A particle in a floor plan of 16 rectangles

· · · · · A ·
· · B · · C ·
· D E F G H I
· J K L M · ·
· N · · · · ·
O P · · · · ·

The columns are 1, 2, 1, 2, 2, 3 and 2 wide, and the rows, from the top, 2, 1, 1, 3, 2 and 1 high. Bound the lowest eigenvalue λ of the continuum −∇² in the lettered region, with ψ = 0 on its walls. Then bound the probabilities of some well-occupied rectangles.

Bounds, including those on probabilities, are rounded outwards (lower ones down, upper ones up). Gaps and the probabilities' ranges come from the printed bounds.

Enlarging the region lowers λ, so the enclosing 13×10 box gives λ ≥ π²(1/169 + 1/100) ≥ 0.1570. Rounding it into a disc of the same area 50 also lowers it (Faber–Krahn), so λ ≥ 2.4048²π/50 ≥ 0.3633. Along a wall-to-wall chord of length ℓ, the kinetic energy is at least π²/ℓ² per unit probability. Summed over the axis-parallel chords through a point, 1/ℓ² is 1/144 + 1/49 = 193/7056 in D; 1/49 + 1/49 = 2/49 in J; 1/144 + 1/25 = 169/3600 in E; 1/49 + 1/25 = 74/1225 in K; 1/144 + 1/16 = 5/72 in F, G and H; 1/49 + 1/16 = 65/784 in L and M; and no less in A, B, C, I, N, O and P. So λ ≥ 193π²/7056 ≥ 0.2699.

The inscribed 7×4 rectangle DEFGJKLM gives λ ≤ 65π²/784 ≤ 0.8183. A better trial state mixes the normalized ground states of two rectangles, each extended by zero: u₁ on DEFGJKLM (7×4, level 0.8183) and u₂ on DJNP (2×7, level 2.669). Where they overlap, (∫uᵢuⱼ, ∫∇uᵢ·∇uⱼ) is (0.201, 0.0814) for u₁u₂. These are rounded to the safe side, and ψ = 25u₁ + u₂ has ∫ψ² ≥ 636.05 and ∫|∇ψ|² ≤ 518.1765, so λ ≤ 0.8147.

Hersch's method gives each shared edge its own number p, and adds p∫ψ² over that edge to the energy on one side and −p∫ψ² on the other, which changes nothing in total. Each rectangle then separates into intervals with these Robin coefficients at their ends (∞ at walls), and λ is at least the lowest rectangle's level. The table gives each interval's two coefficients and its ground state, with rounded constants and coordinates measured within the rectangle, and adds up the exact levels, each rounded down.

rectangle | x ends: ground state | y ends: ground state | level ≥
A | (∞, ∞): sin(πx/3) | (−0.69, ∞): sinh(0.555(2−y)) | 1.096 − 0.308 = 0.788
B | (∞, ∞): sin(πx) | (−3.03, ∞): sinh(3.02(1−y)) | 9.869 − 9.094 = 0.775
C | (∞, ∞): sin(πx/3) | (−0.6, 0.69): sinh(0.561(1−y) + 1.1) | 1.096 − 0.315 = 0.781
D | (∞, −0.6): sinh(0.395x) | (−0.66, ∞): sin(0.976(1−y)) | −0.157 + 0.953 = 0.796
E | (0.6, 0.15): cos(0.816x − 0.63) | (−0.7, 3.03): sin(0.342(1−y) + 0.11) | 0.665 + 0.117 = 0.782
F | (−0.15, 0.37): sin(0.218(2−x) + 0.53) | (−0.74, ∞): sin(0.861(1−y)) | 0.047 + 0.740 = 0.787
G | (−0.37, 1.66): sin(0.129(2−x) + 0.077) | (−0.73, ∞): sin(0.876(1−y)) | 0.016 + 0.767 = 0.783
H | (−1.66, 3.01): sinh(1.66(3−x) + 0.62) | (∞, 0.6): sin(1.88y) | −2.756 + 3.533 = 0.777
I | (−3.01, ∞): sinh(3.01(2−x)) | (∞, ∞): sin(πy) | −9.060 + 9.869 = 0.809
J | (∞, −0.23): sin(0.603x) | (1.3, 0.66): sin(0.639y + 0.46) | 0.363 + 0.407 = 0.770
K | (0.23, −0.03): cos(0.425x − 0.50) | (∞, 0.7): sin(0.770y) | 0.180 + 0.592 = 0.772
L | (0.03, 0.38): cos(0.410x − 0.073) | (∞, 0.74): sin(0.777y) | 0.168 + 0.604 = 0.772
M | (−0.38, ∞): sin(0.414(2−x)) | (∞, 0.73): sin(0.775y) | 0.171 + 0.601 = 0.772
N | (∞, ∞): sin(πx/2) | (1.33, −1.3): sinh(1.30y + 2.2) | 2.467 − 1.690 = 0.777
O | (∞, −3.03): sinh(3.02x) | (∞, ∞): sin(πy) | −9.094 + 9.869 = 0.775
P | (3.03, ∞): sin(1.36(2−x)) | (∞, −1.33): sinh(1.03y) | 1.849 − 1.058 = 0.791

Hence λ ≥ 0.770, set by J. Subdividing tightens this. Each row below uses the optimal p on its grid for the lower bound, and Rayleigh–Ritz with piecewise biquadratic functions for the upper one. Graded parts grow as 1:3:5:… from both ends.

parts per side | numbers p | functions | lower | upper | gap/upper | time
1 | 18 | 37 | 0.773 | 0.803 | 3.7% | 6 ms
2 equal | 100 | 201 | 0.780 | 0.796 | 2.0% | 20 ms
4 equal | 456 | 913 | 0.7867 | 0.7934 | 0.84% | 40 ms
8 equal | 1936 | 3873 | 0.7898 | 0.7928 | 0.38% | 0.1 s
8 graded | 1936 | 3873 | 0.7911 | 0.7926 | 0.19% | 0.1 s
16 graded | 7968 | 15937 | 0.79207 | 0.79246 | 0.049% | 0.7 s

The certificate's 0.770 closes 95% of the gap between Faber–Krahn's 0.3633 and the upper bound 0.79246.

Add a potential ±v where the ground state has probability P. As a trial state it gives λ(±v) ≤ λ ± vP, so with λ ≤ 0.79246, Hersch's lower bounds on λ(+v) and λ(−v) confine P.

place | v | λ(+v) ≥ | λ(−v) ≥ | proved range of P | best trial state
L | 0.05 | 0.81319 | 0.76974 | 41.4% to 45.5% | 43.5%
K | 0.1 | 0.81299 | 0.76922 | 20.5% to 23.3% | 21.9%
J | 0.1 | 0.80525 | 0.77633 | 12.7% to 16.2% | 14.4%
M | 0.1 | 0.80155 | 0.78060 | 9.0% to 11.9% | 10.5%